Testing second-order perturbation theory for a Coulomb-plus-linear potential in three dimensions

(a) A particle in three dimensions has H = −∇² + V with V = 2r/3 − 4/r (ħ²/2m = 1). E₀ is its lowest energy with angular momentum ℓ = 1. Let C be the energy through second order in P = 2r/3. First order is too high and the second-order term is negative, which suggests E₀ ≥ C. Prove or refute this.
(b) As in (a), with V = 2r/3 − 6/r and ℓ = 2.
(c) As in (a), with V = 2r/3 − 8/r and ℓ = 3.

Bounds are rounded outwards (lower ones down, upper ones up), and in the proof C is rounded towards E₀. Gaps and percentages come from the rounded numbers as printed.

(a) Writing ψ = rYf(r), with Y a spherical harmonic, makes f a radial function in 5 dimensions, with ∇²f = f″ + 4f′/r and weight r⁴.

Without P the state is φ = e^(−r), at energy −1. Averaging over the normalized φ², ⟨rⁿ⁺¹⟩/⟨rⁿ⟩ = (n + 5)/2, so ⟨r⟩ = 5/2, ⟨r²⟩ = 15/2 and ⟨r³⟩ = 105/4. Then the first order is ⟨2r/3⟩ = 5/3. The correction gφ solves −∇²g + 2g′ = 5/3 − 2r/3, and matching powers gives g = −r²/6. The second order is
  ⟨g(P − 5/3)⟩ = ⟨−r³/9 + 5r²/18⟩ = −35/12 + 25/12 = −5/6
so C = −1 + 5/3 − 5/6 = −1/6 < −0.1666.

For real W(r), integrating ‖f′ + Wf‖² by parts gives H = A†A + U, with A = d/dr + W and U = V + div W − W², where div W = W′ + 4W/r (it is enough to treat f that vanish near r = 0). As A†A ≥ 0, E₀ ≥ inf U, and a number lies under U if the difference can be written with no negative term. With W = a, U = 2r/3 − a² + (4a − 4)/r, and inf U is largest near a = 1.36. For W = 3/2,
  div W = 6/r and W² = 9/4
  U = 2r/3 − 9/4 + 2/r
  r(U − 1/20) = 2r²/3 − 23r/10 + 2 = (2/3)(r − 69/40)² + 13/800 ≥ 0
so E₀ ≥ 1/20 = 0.05. That exceeds C, so the claim is true here.

Upper bound. The mean energy of any trial state is at least E₀. The state f = e^(−ar) has ⟨rⁿ⁺¹⟩/⟨rⁿ⟩ = (n + 5)/(2a), and kinetic energy a². So ⟨H⟩ = a² + 5/(3a) − 2a, which has a minimum near a = 1.42, and a = 3/2 gives E₀ ≤ 9/4 + 10/9 − 3 = 13/36 < 0.3612.

A more flexible state does better. Take f = (1 + 6r/5)φ with φ = e^(−9r/5), so that f′/φ = −54r/25 − 3/5. Averaging over the normalized φ², ⟨rⁿ⁺¹⟩/⟨rⁿ⟩ = 5(n + 5)/18, so ⟨1/r⟩ = 9/10, ⟨r⟩ = 25/18, ⟨r²⟩ = 125/54 and ⟨r³⟩ = 4375/972. Then
  norm = ⟨36r²/25 + 12r/5 + 1⟩ = 10/3 + 10/3 + 1 = 23/3
  kinetic = ⟨2916r²/625 + 324r/125 + 9/25⟩ = 54/5 + 18/5 + 9/25 = 369/25
  potential = ⟨24r³/25 + 8r²/5 − 382r/75 − 48/5 − 4/r⟩ = 350/81 + 100/27 − 191/27 − 48/5 − 18/5 = −4961/405
and E₀ ≤ (369/25 − 4961/405)/(23/3) = 5084/15525 < 0.3275.

So 0.0500 ≤ E₀ ≤ 0.3275, a gap of 14% of the kinetic energy (1.97). Numerically (uncertified) E₀ ≈ 0.32448. On the same scale the lower bound misses it by 14%, and the upper bounds 0.3612 and 0.3275 by 1.9% and 0.15%. C ≈ −0.16667 lies below the numerical E₀ by 25% of that scale.

(b) Writing ψ = r²Yf(r), with Y a spherical harmonic, makes f a radial function in 7 dimensions, with ∇²f = f″ + 6f′/r and weight r⁶.

Without P the state is φ = e^(−r), at energy −1. Averaging over the normalized φ², ⟨rⁿ⁺¹⟩/⟨rⁿ⟩ = (n + 7)/2, so ⟨r⟩ = 7/2, ⟨r²⟩ = 14 and ⟨r³⟩ = 63. Then the first order is ⟨2r/3⟩ = 7/3. The correction gφ solves −∇²g + 2g′ = 7/3 − 2r/3, and matching powers gives g = −r²/6. The second order is
  ⟨g(P − 7/3)⟩ = ⟨−r³/9 + 7r²/18⟩ = −7 + 49/9 = −14/9
so C = −1 + 7/3 − 14/9 = −2/9 < −0.2222.

For real W(r), integrating ‖f′ + Wf‖² by parts gives H = A†A + U, with A = d/dr + W and U = V + div W − W², where div W = W′ + 6W/r (it is enough to treat f that vanish near r = 0). With W = a, U = 2r/3 − a² + (6a − 6)/r, and inf U is largest near a = 1.47. For W = 3/2,
  div W = 9/r and W² = 9/4
  U = 2r/3 − 9/4 + 3/r
  r(U − 39/68) = 2r²/3 − 48r/17 + 3 = (2/3)(r − 36/17)² + 3/289 ≥ 0
so E₀ ≥ 39/68 > 0.5735. That exceeds C, so the claim is true here.

Upper bound. Take f = φ = √r·e^(−7r/4), so that f′/φ = 1/(2r) − 7/4. Averaging over the normalized φ², ⟨rⁿ⁺¹⟩/⟨rⁿ⟩ = 2(n + 8)/7, so ⟨1/r²⟩ = 7/24, ⟨1/r⟩ = 1/2 and ⟨r⟩ = 16/7. Then
  kinetic = ⟨49/16 − 7/(4r) + 1/(4r²)⟩ = 49/16 − 7/8 + 7/96 = 217/96
  potential = ⟨2r/3 − 6/r⟩ = 32/21 − 3 = −31/21
and E₀ ≤ 217/96 − 31/21 = 527/672 < 0.7843.

So 0.5735 ≤ E₀ ≤ 0.7843, a gap of 9.4% of the kinetic energy (2.25). Numerically (uncertified) E₀ ≈ 0.77815. On the same scale the lower bound misses it by 9.1%, and the upper by 0.27%. C ≈ −0.22222 lies below the numerical E₀ by 44% of that scale.

(c) Writing ψ = r³Yf(r), with Y a spherical harmonic, makes f a radial function in 9 dimensions, with ∇²f = f″ + 8f′/r and weight r⁸.

Without P the state is φ = e^(−r), at energy −1. Averaging over the normalized φ², ⟨rⁿ⁺¹⟩/⟨rⁿ⟩ = (n + 9)/2, so ⟨r⟩ = 9/2, ⟨r²⟩ = 45/2 and ⟨r³⟩ = 495/4. Then the first order is ⟨2r/3⟩ = 3. The correction gφ solves −∇²g + 2g′ = 3 − 2r/3, and matching powers gives g = −r²/6. The second order is
  ⟨g(P − 3)⟩ = ⟨−r³/9 + r²/2⟩ = −55/4 + 45/4 = −5/2
so C = −1 + 3 − 5/2 = −1/2 = −0.5.

For real W(r), integrating ‖f′ + Wf‖² by parts gives H = A†A + U, with A = d/dr + W and U = V + div W − W², where div W = W′ + 8W/r (it is enough to treat f that vanish near r = 0). With W = a, U = 2r/3 − a² + (8a − 8)/r, and inf U is largest near a = 1.55. For W = 3/2,
  div W = 12/r and W² = 9/4
  U = 2r/3 − 9/4 + 4/r
  r(U − 1) = 2r²/3 − 13r/4 + 4 = (2/3)(r − 39/16)² + 5/128 ≥ 0
so E₀ ≥ 1. That exceeds C, so the claim is true here.

Upper bound. Take f = φ = r e^(−2r), so that f′/φ = 1/r − 2. Averaging over the normalized φ², ⟨rⁿ⁺¹⟩/⟨rⁿ⟩ = (n + 11)/4, so ⟨1/r²⟩ = 8/45, ⟨1/r⟩ = 2/5 and ⟨r⟩ = 11/4. Then
  kinetic = ⟨4 − 4/r + 1/r²⟩ = 4 − 8/5 + 8/45 = 116/45
  potential = ⟨2r/3 − 8/r⟩ = 11/6 − 16/5 = −41/30
and E₀ ≤ 116/45 − 41/30 = 109/90 < 1.2112.

So 1.0000 ≤ E₀ ≤ 1.2112, a gap of 8.4% of the kinetic energy (2.50). Numerically (uncertified) E₀ ≈ 1.20687. On the same scale the lower bound misses it by 8.3%, and the upper by 0.17%. C = −0.5 lies below the numerical E₀ by 68% of that scale.